Sums of squares for a spin-½ chain with XIZ, ZIX and YY terms

Each site n ∈ ℤ has a spin ½, with Pauli matrices Xₙ, Yₙ, Zₙ, and

H = Σₙ [XₙZₙ₊₂ + ZₙXₙ₊₂ + YₙYₙ₊₁].

Bound the ground-state energy per site, e, by writing H as a constant plus squares.

Bounds are rounded outwards (lower ones down, upper ones up). Gaps come from the printed numbers.

Term by term, e ≥ −3. Anticommuting terms do better, with a term shared among its translates where that helps: (0.5X₁Z₃ + 0.5X₃Z₅)² = 0.5 and (0.5Z₁X₃ + Y₂Y₃ + 0.5Z₃X₅)² = 1.5, so e ≥ −√0.5 − √1.5 ≥ −1.932.

A square A†A has a nonnegative mean, and a Pauli string's lies in [−1, 1]. Write ≃ for equality once summed over translates.
A = 11 + 3Y₂Y₃ + 3Y₃Y₄ + 6X₁Z₃ − Y₁Y₃ + 6X₃Z₅ has A†A = 212 − 6Y₁Y₂ + 66Y₂Y₃ + 66Y₃Y₄ + 132X₁Z₃ − 22Y₁Y₃ − 12Z₁X₃ + 18Y₂Y₄ + 132X₃Z₅ − 6Y₁Y₄ ≃ 212 + 126Y₁Y₂ + 264X₁Z₃ − 4Y₁Y₃ − 12Z₁X₃ − 6Y₁Y₄.
B = 5 + 2Y₂Y₃ + Y₃Y₄ + 3Z₁X₃ + 3Z₃X₅ has B†B = 48 + 20Y₂Y₃ + 10Y₃Y₄ + 30Z₁X₃ + 4Y₂Y₄ + 30Z₃X₅ ≃ 48 + 30Y₁Y₂ + 4Y₁Y₃ + 60Z₁X₃.
The summand of H is then ≃ 0.00379 A†A + 0.0174 B†B − 1.63868 + 0.00046 Y₁Y₂ − 0.00056 X₁Z₃ − 0.05444 Y₁Y₃ + 0.00148 Z₁X₃ + 0.02274 Y₁Y₄, so e ≥ −1.71836, after subtracting the sizes of the leftover strings.

Matrix-product states of bond dimension χ give e ≤ −1.252 (χ = 2), −1.449 (χ = 4), −1.506 (χ = 8), −1.513 (χ = 16) and −1.518 (χ = 32). From its unrounded means, the best has ⟨A†A⟩ = 20.7 and ⟨B†B⟩ = 5.1. With their weights these contribute 0.078 + 0.089 = 0.167 to its excess of about 0.200 over −1.71836, and the leftover strings the rest. The best product state found has −1.000, which puts the correlation energy at about 0.518. Gaps to −1.518 below are fractions of that.

A semidefinite program finds the best squares built from all strings, of limited length, in a window of sites, with leftover terms of H bounded by their size:

most factors | most sites spanned | window | strings | e ≥ | gap | time
1 | 1 | 4 | 13 | −3 | 286% | 0.02 s
1 | 1 | 12 | 37 | −3 | 286% | 0.02 s
2 | 2 | 4 | 40 | −2.237 | 139% | 0.02 s
2 | 2 | 10 | 112 | −2.00001 | 93% | 0.03 s
2 | 3 | 6 | 100 | −1.676 | 31% | 0.03 s
3 | 3 | 4 | 112 | −2.237 | 139% | 0.02 s
3 | 3 | 6 | 208 | −1.646 | 25% | 0.07 s
2 | 3 | 10 | 184 | −1.640 | 24% | 0.07 s
3 | 3 | 8 | 304 | −1.644 | 24% | 0.2 s
3 | 3 | 12 | 496 | −1.598 | 15% | 0.9 s
3 | 4 | 6 | 397 | −1.642 | 24% | 0.2 s
4 | 4 | 6 | 640 | −1.642 | 24% | 0.7 s
4 | 4 | 8 | 1024 | −1.642 | 24% | 8 s

So −1.598 ≤ e ≤ −1.518. The lower bound comes from the row (3, 3, 12), by a separate certificate that is not printed. The row (2, 3, 10) falls from −1.640 to −1.658 when the squares may not use Zₙ anywhere, −1.658 without Xₙ, −1.651 without Yₙ, −1.650 without XₙXₙ₊₂, −1.644 without YₙZₙ₊₂, −1.644 without XₙYₙ₊₂, −1.644 without ZₙYₙ₊₂ and −1.644 without YₙXₙ₊₂. Other strings, which it uses no more than these, were not tested.

uncertified mean | best row's optimum | trial state
XₙZₙ₊₂ | −0.556 | −0.488
ZₙXₙ₊₂ | −0.556 | −0.488
YₙYₙ₊₁ | −0.484 | −0.543
YₙYₙ₊₂ | 0.627 | 0.672
YₙYₙ₊₃ | −0.337 | −0.447